The Neumann gap of a polyomino of 23 squares

· · · A · · · ·
· · B C · · · ·
· · · D · · · ·
· · · E F · · ·
· G H I J K L ·
· · M · N O P Q
R S T · U V · ·
· · · · W · · ·

With ∂ψ/∂n = 0 on the boundary of these 23 unit squares, the continuum −∇² has λ₁ = 0. Bound λ₂. Where does the comparison with a graph lose?

Bounds are rounded outwards (lower ones down, upper ones up). Widths come from the printed bounds.

Let m be the mean of ψ on a square. Over adjacent pairs, Σ(m − m′)² ≤ ∫|∇ψ|², and the variance within the squares is at most ∫|∇ψ|²/π². Adding the variances between and within them gives 1/λ₂ ≤ 1/a + 1/π², where a is the gap of the squares' graph Laplacian.

Dropping EI, NO, OP and UV leaves a tree. Join every pair of squares by its path. By Cauchy–Schwarz, 23/a is at most the largest total length of the paths through one link.

link | smaller side | sizes | each side's summed distances to it | total length
IJ | GHIMRST | 7, 16 | 17, 41 | 7×16 + 16×17 + 7×41 = 671
HI | GHMRST | 6, 17 | 11, 57 | 6×17 + 17×11 + 6×57 = 631
FJ | ABCDEF | 6, 17 | 14, 45 | 6×17 + 17×14 + 6×45 = 610
EF | ABCDE | 5, 18 | 9, 62 | 5×18 + 18×9 + 5×62 = 562
JK | KLOPQV | 6, 17 | 9, 50 | 6×17 + 17×9 + 6×50 = 555
DE | ABCD | 4, 19 | 5, 80 | 4×19 + 19×5 + 4×80 = 491
HM | MRST | 4, 19 | 6, 75 | 4×19 + 19×6 + 4×75 = 490
MT | RST | 3, 20 | 3, 94 | 3×20 + 20×3 + 3×94 = 402
CD | ABC | 3, 20 | 2, 99 | 3×20 + 20×2 + 3×99 = 397
KL | LPQ | 3, 20 | 3, 70 | 3×20 + 20×3 + 3×70 = 330
JN | NUW | 3, 20 | 3, 59 | 3×20 + 20×3 + 3×59 = 297
ST | RS | 2, 21 | 1, 114 | 2×21 + 21×1 + 2×114 = 291
LP | PQ | 2, 21 | 1, 90 | 2×21 + 21×1 + 2×90 = 243
NU | UW | 2, 21 | 1, 79 | 2×21 + 21×1 + 2×79 = 221
KO | OV | 2, 21 | 1, 73 | 2×21 + 21×1 + 2×73 = 209
RS | R | 1, 22 | 0, 135 | 22 + 135 = 157
AC | A | 1, 22 | 0, 120 | 22 + 120 = 142
BC | B | 1, 22 | 0, 120 | 22 + 120 = 142
PQ | Q | 1, 22 | 0, 111 | 22 + 111 = 133
UW | W | 1, 22 | 0, 100 | 22 + 100 = 122
OV | V | 1, 22 | 0, 94 | 22 + 94 = 116
GH | G | 1, 22 | 0, 84 | 22 + 84 = 106

So a ≥ 23/671 and λ₂ ≥ 0.0341. The full Laplacian has the diagonal (1, 1, 3, 2, 3, 2, 1, 3, 3, 4, 3, 2, 2, 3, 4, 3, 1, 1, 2, 2, 3, 2, 1). With 0.0754 taken off it, the pivots are 0.925, 0.925, 0.762, 0.611, 1.29, 1.15, 0.925, 1.84, 1.08, 0.461, 0.756, 0.602, −14.4, 4.62, 3.78, 2.06, 0.438, 0.925, 0.843, 0.230, 2.40, 0.583, 0.0020. Only M's is negative, so a > 0.0754 and λ₂ ≥ 0.0748. From above, try a bilinear ψ with these corner values:

  ·   ·   ·  −3  −3   ·   ·   ·   ·
  ·   ·  −2  −2  −2   ·   ·   ·   ·
  ·   ·  −2  −2  −2   ·   ·   ·   ·
  ·   ·   ·  −1  −1  −2   ·   ·   ·
  ·  10   9   3  −1  −4  −8  −9   ·
  ·  10  10   8  −3  −6  −8 −10 −10
 23  22  17  15  −8  −8  −9 −10 −10
 23  22  19  18  −9  −9  −9   ·   ·
  ·   ·   ·   · −10 −10   ·   ·   ·

Summed from A to W, ∫|∇ψ|² = (6 + 0 + 0 + 6 + 64 + 34 + 4 + 166 + 400 + 78 + 64 + 16 + 318 + 96 + 28 + 16 + 0 + 6 + 106 + 52 + 6 + 4 + 6)/6 = 246, ∫ψ² = (228 + 144 + 144 + 84 + 28 + 160 + 3424 + 2104 + 298 + 480 + 1552 + 2764 + 5784 + 1452 + 2176 + 3088 + 3600 + 18228 + 14452 + 10738 + 2604 + 2758 + 3252)/36 = 4419/2 and ∫ψ = 5/2. Without its mean, ψ gives λ₂ ≤ 0.112. On triangles of diameter h, Crouzeix–Raviart elements with Liu's correction, and conforming linear ones, give these lower and upper bounds:

h | edges | lower | upper | width/upper | time
1 | 158 | 0.084 | 0.113 | 26% | 10 ms
1/2 | 592 | 0.091 | 0.103 | 12% | 20 ms
1/4 | 2288 | 0.0948 | 0.0994 | 4.6% | 40 ms
1/8 | 8992 | 0.0961 | 0.0980 | 1.9% | 0.4 s (also bounding λ₃ to λ₆)

Test each step on an accurate normalized trial state, of energy 0.09702 (uncertified). Its Σ(m − m′)² is 0.0767, which is 79% of that energy. Its means carry 99.3% of the norm, and their Rayleigh quotient on the graph is 0.0772, against a ≈ 0.0755. The largest jumps in m are 0.13 at HI, 0.11 at HM, 0.11 at IJ and 0.10 at MT.